Do 4dσ and 4fσ cross in ClLi¹⁹⁺?

An electron in ℝ³ has H = −½Δ − 17/r_A − 3/r_B in atomic units, with A and B fixed R apart. In ξ = (r_A+r_B)/R and η = (r_B−r_A)/R, the level 4dσ has axial angular momentum m = 0, one node in ξ and 2 nodes in η, and 4fσ has m = 0, no node in ξ and 3 nodes in η (the names are those of the united atom). Are their energies E(R) ever equal?

Bounds are rounded outwards (lower ones down, upper ones up). The column "apart by at least" and the percentage come from the printed bounds.

4dσ starts from charge 20's 4d as −25/2 − (85/14)R². 2sσ, 3pσ and 4dσ never cross, so at large R they end at −289/8 (n = 2 on A), −289/18 (n = 3 on A) and −289/32 (n = 4 on A), 4dσ with parabolic numbers n₁ = 1, n₂ = 2. There it is about −289/32 − 3/R − 18/(17R²).
4fσ starts from charge 20's 4f as −25/2 − (85/42)R². 1sσ, 2pσ, 3dσ and 4fσ never cross, so at large R they end at −289/2 (n = 1 on A), −289/8 (n = 2 on A), −289/18 (n = 3 on A) and −289/32 (n = 4 on A), 4fσ with parabolic numbers n₁ = 0, n₂ = 3. There it is about −289/32 − 3/R − 54/(17R²).
These series put 4dσ lower at small R and 4fσ lower at large R.

With E = −2p²/R², 2r_Ar_B(H−E) is the sum of X = −∂(ξ²−1)∂ + p²(ξ²−1) − 20Rξ on ξ > 1 and Y = −∂(1−η²)∂ + p²(1−η²) − 14Rη on |η| < 1. 4dσ pairs X's second eigenvalue α with Y's third β, and 4fσ the lowest with the fourth. As α + β grows with p and vanishes at the level, a level is above a trial energy exactly when its α + β > 0 there. On Laguerre and Legendre series, X and Y are diagonal plus a sum of squares. Dropping the squares beyond a cut gives exact floors under α and β, and zeroing the coefficients beyond it gives ceilings.
At R = 0.5 and p = 1.3, 4dσ has α ≤ −8.08 and β ≤ 7.99, so α + β ≤ −0.09; 4fσ has α ≥ −13.1 and β ≥ 13.3, so α + β ≥ 0.2. So 4dσ < −2(1.3/0.5)² < 4fσ.
At R = 0.7 and p = 1.83, 4dσ has α ≥ −9.3 and β ≥ 9.6, so α + β ≥ 0.3; 4fσ has α ≤ −14.9 and β ≤ 14.7, so α + β ≤ −0.2. So 4fσ < −2(1.83/0.7)² < 4dσ.
Hence they cross between 0.5 and 0.7. At 0.7, cuts at N Laguerre and L Legendre terms give:
N | L | 4fσ | 4dσ | apart by at least | time
3 | 5 | [−16.3, −13.4] | [−14.0, −13.0] | overlap | 5 ms
3 | 7 | [−14.16, −14.06] | [−13.33, −13.18] | 0.73 | 6 ms
4 | 9 | [−14.080, −14.079] | [−13.247, −13.246] | 0.832 | 6 ms

Bisecting [0.5, 0.7], with cuts that enclose each level to 1/30 of their difference before rounding:
R | 4dσ | 4fσ | lower | N, L (each the larger of the two levels')
0.6 | [−13.523, −13.522] | [−13.563, −13.561] | 4fσ | 4, 8
0.55 | [−13.63, −13.61] | [−13.35, −13.34] | 4dσ | 4, 8
0.58 | [−13.568, −13.565] | [−13.472, −13.471] | 4dσ | 4, 8
0.59 | [−13.545, −13.544] | [−13.517, −13.515] | 4dσ | 4, 8
0.595 | [−13.5336, −13.5334] | [−13.5387, −13.5385] | 4fσ | 5, 9
0.592 | [−13.541, −13.540] | [−13.525, −13.524] | 4dσ | 4, 9
0.594 | [−13.5357, −13.5356] | [−13.5341, −13.5340] | 4dσ | 5, 9
A crossing lies in [0.594, 0.595], a range of 0.17%. The product RE falls as R grows, by the virial theorem, so the energy there is between 0.595×(−13.534)/0.594 ≥ −13.557 and 0.594×(−13.535)/0.595 ≤ −13.512, using long cuts for 4dσ's floor at 0.595 and its ceiling at 0.594.

There, uncertified, 4dσ has kinetic energy 12.2, ⟨ξ⟩ = 1.96 and ⟨η⟩ = −0.32 in its eigenfunctions of X and Y, and 4fσ has 16.3, 2.10 and −0.19, so the slopes differ by 4.1/0.594 ≈ 6.9. Both have m = 0, yet the non-crossing rule fails, because α is a further conserved quantity: about −8.74 for 4dσ and −13.9 for 4fσ.

Since RE falls, on a stretch [x, y] the difference 4dσ − 4fσ is at least (y × 4dσ's floor at y − x × 4fσ's ceiling at x)/y:
on [1.24, 1.5], (1.24×15.8 − 1.5×11.3)/1.5 ≥ 1.76;
on [0.97, 1.24], (0.97×15.4 − 1.24×11.8)/1.24 ≥ 0.246;
on [0.85, 0.97], (0.85×14.9 − 0.97×12.4)/0.97 ≥ 0.656;
on [0.775, 0.85], (0.775×14.5 − 0.85×12.8)/0.85 ≥ 0.420;
on [0.726, 0.775], (0.726×14.2 − 0.775×13.1)/0.775 ≥ 0.202;
on [0.7, 0.726], (0.7×14 − 0.726×13.2)/0.726 ≥ 0.298.
That excludes a crossing from 0.7 to 1.5.